The Neumann gap of a polyomino of 13 squares

· A B · ·
· C D E ·
F G H I J
K L M · ·

With ∂ψ/∂n = 0 on the boundary of these 13 unit squares, the continuum −∇² has λ₁ = 0. Bound λ₂. Where does the comparison with a graph lose?

Bounds are rounded outwards (lower ones down, upper ones up). Widths come from the printed bounds.

Let m be the mean of ψ on a square. Over adjacent pairs, Σ(m − m′)² ≤ ∫|∇ψ|², and the variance within the squares is at most ∫|∇ψ|²/π². Adding the variances between and within them gives 1/λ₂ ≤ 1/a + 1/π², where a is the gap of the squares' graph Laplacian.

Dropping AC, CG, EI, KL and LM leaves a tree. Join every pair of squares by its path. By Cauchy–Schwarz, 13/a is at most the largest total length of the paths through one link.

link | smaller side | sizes | each side's summed distances to it | total length
DH | ABCDE | 5, 8 | 5, 12 | 5×8 + 8×5 + 5×12 = 140
GH | FGKL | 4, 9 | 4, 14 | 4×9 + 9×4 + 4×14 = 128
FG | FK | 2, 11 | 1, 24 | 2×11 + 11×1 + 2×24 = 81
BD | AB | 2, 11 | 1, 22 | 2×11 + 11×1 + 2×22 = 77
HI | IJ | 2, 11 | 1, 19 | 2×11 + 11×1 + 2×19 = 71
FK | K | 1, 12 | 0, 35 | 12 + 35 = 47
AB | A | 1, 12 | 0, 33 | 12 + 33 = 45
IJ | J | 1, 12 | 0, 30 | 12 + 30 = 42
GL | L | 1, 12 | 0, 26 | 12 + 26 = 38
CD | C | 1, 12 | 0, 24 | 12 + 24 = 36
DE | E | 1, 12 | 0, 24 | 12 + 24 = 36
HM | M | 1, 12 | 0, 21 | 12 + 21 = 33

So a ≥ 13/140 and λ₂ ≥ 0.0919. The full Laplacian has the diagonal (2, 2, 3, 4, 2, 2, 4, 4, 3, 1, 2, 3, 2). With 0.401 taken off it, the pivots are 1.60, 0.974, 1.57, 0.856, 0.431, 1.60, −2.40, 12.0, 2.96, 0.262, 0.840, 0.502, 0.012. Only G's is negative, so a > 0.401 and λ₂ ≥ 0.385. From above, try a bilinear ψ with these corner values:

  ·   6   7   8   ·   ·
  ·   3   5   9  12   ·
−17  −9  −1   8  15  21
−18 −15  −7   2  17  21
−20 −17 −10  −7   ·   ·

Summed from A to M, ∫|∇ψ|² = (52 + 48 + 672 + 352 + 172 + 280 + 600 + 702 + 814 + 160 + 78 + 376 + 468)/6 = 2387/3, ∫ψ² = (1018 + 1914 + 336 + 1162 + 4438 + 7966 + 2604 + 360 + 4360 + 12400 + 11064 + 5590 + 1314)/36 = 27263/18 and ∫ψ = −1/4. Without its mean, ψ gives λ₂ ≤ 0.526. On triangles of diameter h, Crouzeix–Raviart elements with Liu's correction, and conforming linear ones, give these lower and upper bounds:

h | edges | lower | upper | width/upper | time
1 | 87 | 0.426 | 0.528 | 19% | 7 ms
1/2 | 330 | 0.455 | 0.493 | 7.7% | 10 ms
1/4 | 1284 | 0.466 | 0.481 | 3.1% | 30 ms
1/8 | 5064 | 0.4710 | 0.4763 | 1.1% | 0.2 s (also bounding λ₃ to λ₆)

Test each step on an accurate normalized trial state, of energy 0.4736 (uncertified). Its Σ(m − m′)² is 0.392, which is 83% of that energy. Its means carry 96.4% of the norm, and their Rayleigh quotient on the graph is 0.407, against a ≈ 0.401. The largest jumps in m are 0.27 at HI, 0.21 at GH, 0.20 at IJ and 0.20 at CG.